Rydberg blockade on a 21-site patch of the triangular lattice, at detuning Δ = −1

21 atoms sit on a triangular grid of spacing 1 (dots are empty):
 .   .   .   1   .
   2   3   4   5
 6   7   8   9   .
  10  11  12  13
14  15  16  17  18
   .  19  20   .
 .   .  21   .   .
A radius of 1.3 blockades 44 pairs. No such pair may be doubly excited. In units of half the Rabi frequency, H = −Σ σˣᵢ − Δk on the allowed configurations, where k counts excited atoms and Δ = −1. Bound the lowest energy E₀.

Bounds, including those on Hψ/ψ, ⟨k⟩ and the cliques' levels, are rounded outwards (lower ones down, upper ones up). Widths come from the printed bounds.

Keeping the blockade only inside the cliques {1}, {2,6,7}, {3,4,8}, {5,9}, {10,14,15}, {11,12,16}, {13,17,18}, {19,20,21} enlarges the space, which can only lower the energy. Each clique is then a superatom whose drive grows as √size, with lowest level −(−1 + √(1 + 4×3))/2 > −1.303, −(−1 + √(1 + 4×2))/2 = −1 and −(−1 + √(1 + 4×1))/2 > −0.619, so E₀ ≥ −6×1.303 − 1 − 0.619 = −9.437.

Off-diagonal elements are ≤ 0, so E₀ ≥ min Hψ/ψ for any ψ > 0 (Barta). The N(k) configurations with k excitations leave at most F(k) atoms free to be excited. Take ψ = 0.46ᵏ. Then Hψ/ψ (last column) is lowest for an excited set that leaves the most free:
k | N | such a set | its free atoms | F | −k/0.46 + k − 0.46F ≥
0 | 1 | {} | {1…21} | 21 | −9.66
1 | 21 | {1} | {2,3,6…21} | 18 | −9.46
2 | 166 | {1,14} | {2,3,6,7,8,9,11,12,13,16…21} | 15 | −9.25
3 | 632 | {1,3,6} | {9,11…21} | 12 | −9.05
4 | 1230 | {1,3,6,14} | {9,11,12,13,16…21} | 10 | −9.3
5 | 1199 | {1,3,6,9,14} | {11,16…21} | 7 | −9.09
6 | 533 | {1,3,6,9,11,14} | {17…21} | 5 | −9.35
7 | 90 | {1,3,6,9,11,14,18} | {19,20,21} | 3 | −9.6
8 | 6 | {1,3,6,9,11,14,17,19} | {} | 0 | −9.4
So this ψ gives E₀ ≥ −9.66. From above, ψ = 0.4ᵏ weights the rows by N×0.16ᵏ, mostly k = 0 (8.2%), k = 1 (27.7%), k = 2 (35.0%), k = 3 (21.3%), k = 4 (6.6%) and k = 5 (1.0%). The unrounded weights give ⟨k⟩ ≥ 1.938, so E₀ ≤ −(−1 + 2/0.4)⟨k⟩ ≤ −7.75.

Now let ψ be any function of k. Barta gives E₀ ≥ −9.24 if every ratio r(k) = ψ(k+1)/ψ(k) has F(k)r(k) ≤ 9.24 + k − k/r(k−1). Rounding each down:
  r(0) = 9.24/21 → 0.44
  r(1) = (9.24 + 1 − 1/0.44)/18 → 0.4426
  r(2) = (9.24 + 2 − 2/0.4426)/15 → 0.448
  r(3) = (9.24 + 3 − 3/0.448)/12 → 0.4619
  r(4) = (9.24 + 4 − 4/0.4619)/10 → 0.458
  r(5) = (9.24 + 5 − 5/0.458)/7 → 0.4747
  r(6) = (9.24 + 6 − 6/0.4747)/5 → 0.52
  r(7) = (9.24 + 7 − 7/0.52)/3 → 0.9261
and finally 9.24 + 8 − 8/0.9261 ≈ 8.6 ≥ 0. This is a tridiagonal eigenproblem with squared off-diagonals (k+1)F(k) = 21, 36, 45, 48, 50, 42, 35, 24. Rayleigh's upper bound replaces F(k) by its mean (k+1)N(k+1)/N(k), giving 21, 2²×166/21 ≈ 31.6, 3²×632/166 ≈ 34.3, 4²×1230/632 ≈ 31.1, 5²×1199/1230 ≈ 24.4, 6²×533/1199 ≈ 16.0, 7²×90/533 ≈ 8.27, 8²×6/90 ≈ 4.27.

Barta's and Rayleigh's bounds, each optimized separately, with parameters counted after symmetry and widths relative to the 7.8751 that driving provably gains:
  ψ(k), from the two tridiagonal eigenvalues (8 parameters): [−9.2349, −7.7638], 19%
  a factor per excited atom (21 parameters): [−9.1570, −7.8617], 16%
  × a function of k (28 parameters, 0.3 s): [−8.4714, −7.8643], 7.7%
  × a factor per free atom (45 parameters, 1 s): [−7.9633, −7.8747], 1.1%
  × pair factors at distance 2 in the blockade graph (100 parameters, 10 s): [−7.9154, −7.8749], 0.51%
  eigenvector (all 3878 configurations): [−7.8752, −7.8751]

Elsewhere ψ(k) gives [−4.53, −4.20] at Δ = −4, [−12.54, −10.03] at Δ = 0, [−23.03, −18.38] at Δ = 2 and [−161.19, −160.21] at Δ = 20. For large Δ the ends approach −8Δ − 24/Δ and −8Δ − 4.27/Δ.